Ground state of a quantum graph with two independent loops and two Dirichlet ends

The wires are AB, AI, BC, BE, CD, CI, DF, DG, FH, FI, AO, IO of length 1. On each, the Hamiltonian is −d²/dx². At an end marked O, ψ = 0. At the vertices A to I, ψ is continuous and its outgoing slopes add up to zero. Bound the lowest level λ₁.

Bounds are rounded outwards (lower ones down, upper ones up), and the tabulated energies are rounded up. Gaps come from the printed bounds.

The total length is 12, and cutting BE, DG or FH would isolate a part from O, so rearrangement onto an interval with one free end gives λ₁ ≥ π²/576 ≥ 0.0171.

The torsion function w solves −w″ = 1. Its vertex values, named after the vertices, obey Σ(own − neighbour's)/ℓ = Σℓ/2, summed over a vertex's wires, of lengths ℓ:

6A − 2B − 2I = 3
−2A + 6B − 2C − 2E = 3
−2B + 6C − 2D − 2I = 3
−2C + 6D − 2F − 2G = 3
−2B + 2E = 1
−2D + 6F − 2H − 2I = 3
−2D + 2G = 1
−2F + 2H = 1
−A − C − F + 4I = 2

So (A, B, C, D, E, F, G, H, I) = (412, 623, 670, 774, 664, 714, 815, 755, 490)/82.

wire | ℓ | w, with x from the first end | maximum | ∫w | ∫w²
AB | 1 | 206/41 + 126x/41 − x²/2 | 7.598 at B | 6.394 | 41.440
AI | 1 | 206/41 + 119x/82 − x²/2 | 245/41 at I | 67/12 | 31.250
BC | 1 | 623/82 + 44x/41 − x²/2 | 335/41 at C | 7.967 | 63.509
BE | 1 | 623/82 + x − x²/2 | 332/41 at E | 7.931 | 62.921
CD | 1 | 335/41 + 145x/82 − x²/2 | 387/41 at D | 8.888 | 79.136
CI | 1 | 335/41 − 139x/82 − x²/2 | 335/41 at C | 7.157 | 51.618
DF | 1 | 387/41 − 19x/82 − x²/2 | 387/41 at D | 9.157 | 83.888
DG | 1 | 387/41 + x − x²/2 | 9.939 at G | 9.772 | 95.521
FH | 1 | 357/41 + x − x²/2 | 9.207 at H | 9.041 | 81.756
FI | 1 | 357/41 − 183x/82 − x²/2 | 357/41 at F | 7.425 | 55.751
AO | 1 | 206/41 − 371x/82 − x²/2 | 206/41 at A | 2.596 | 8.842
IO | 1 | 245/41 − 449x/82 − x²/2 | 245/41 at I | 3.071 | 12.409

For a positive function, the least value of −w″/w is a lower bound (Barta), so λ₁ ≥ 1/max w ≥ 0.1006. As a trial state, w gives λ₁ ≤ ∫w/∫w² ≈ 84.98/668.0, at most 0.1273.

A bound on λ₂ comes from the trace of the Green function. Between vertices it is the inverse R of the conductance matrix, and 41R has the lower triangle

A: 26
B: 22 47
C: 18 31 44
D: 17 27 37 60
E: 22 47 31 27 88
F: 16 23 30 42 23 54
G: 17 27 37 60 27 42 101
H: 16 23 30 42 23 54 42 95
I: 15 19 23 24 19 25 24 25 26

Setting ψ = 0 at all vertices lowers no level, and reduces Σ1/λₙ by T = Σℓ(Rᵤᵤ + Rᵤᵥ + Rᵥᵥ)/3 = (95 + 67 + 122 + 182 + 141 + 93 + 156 + 221 + 203 + 105 + 26 + 26)/123 = 479/41. It leaves the lowest levels π² and π². So 1/λ₁ ≤ T + 1/π², or λ₁ ≥ 0.08485, and 1/λ₂ ≤ T + 2/π² − 1/0.1273, or λ₂ ≥ 0.248.

The energy of w is 84.98/668.0 ≈ 0.1272, and its variance is 12/668.0 − 0.1272² ≈ 0.00178. Temple's bound is 0.1272 − 0.00178/(0.248 − 0.1272), so λ₁ ≥ 0.1124, above Barta's 0.1006. Each further step solves −v″ = w and replaces w by v. The table gives its energy and variance, and Temple's bound both with λ₂ ≥ 0.248 and with λ₂ ≥ 0.602, which an exact count of levels proves.

step | upper | variance | lower, with 0.248 | with 0.602 | smaller gap/upper | time so far
1 | 0.12722 | 0.00178 | 0.1124 | 0.1234 | 3.0% | <1 ms
2 | 0.1263204 | 1.28×10⁻⁵ | 0.126215 | 0.126293 | 0.022% | 2 ms
3 | 0.126300165 | 4.073×10⁻⁷ | 0.12629681 | 0.12629930 | 0.00068% | 3 ms
4 | 0.126299385 | 1.678×10⁻⁸ | 0.126299247 | 0.126299349 | 2.9×10⁻⁵% | 5 ms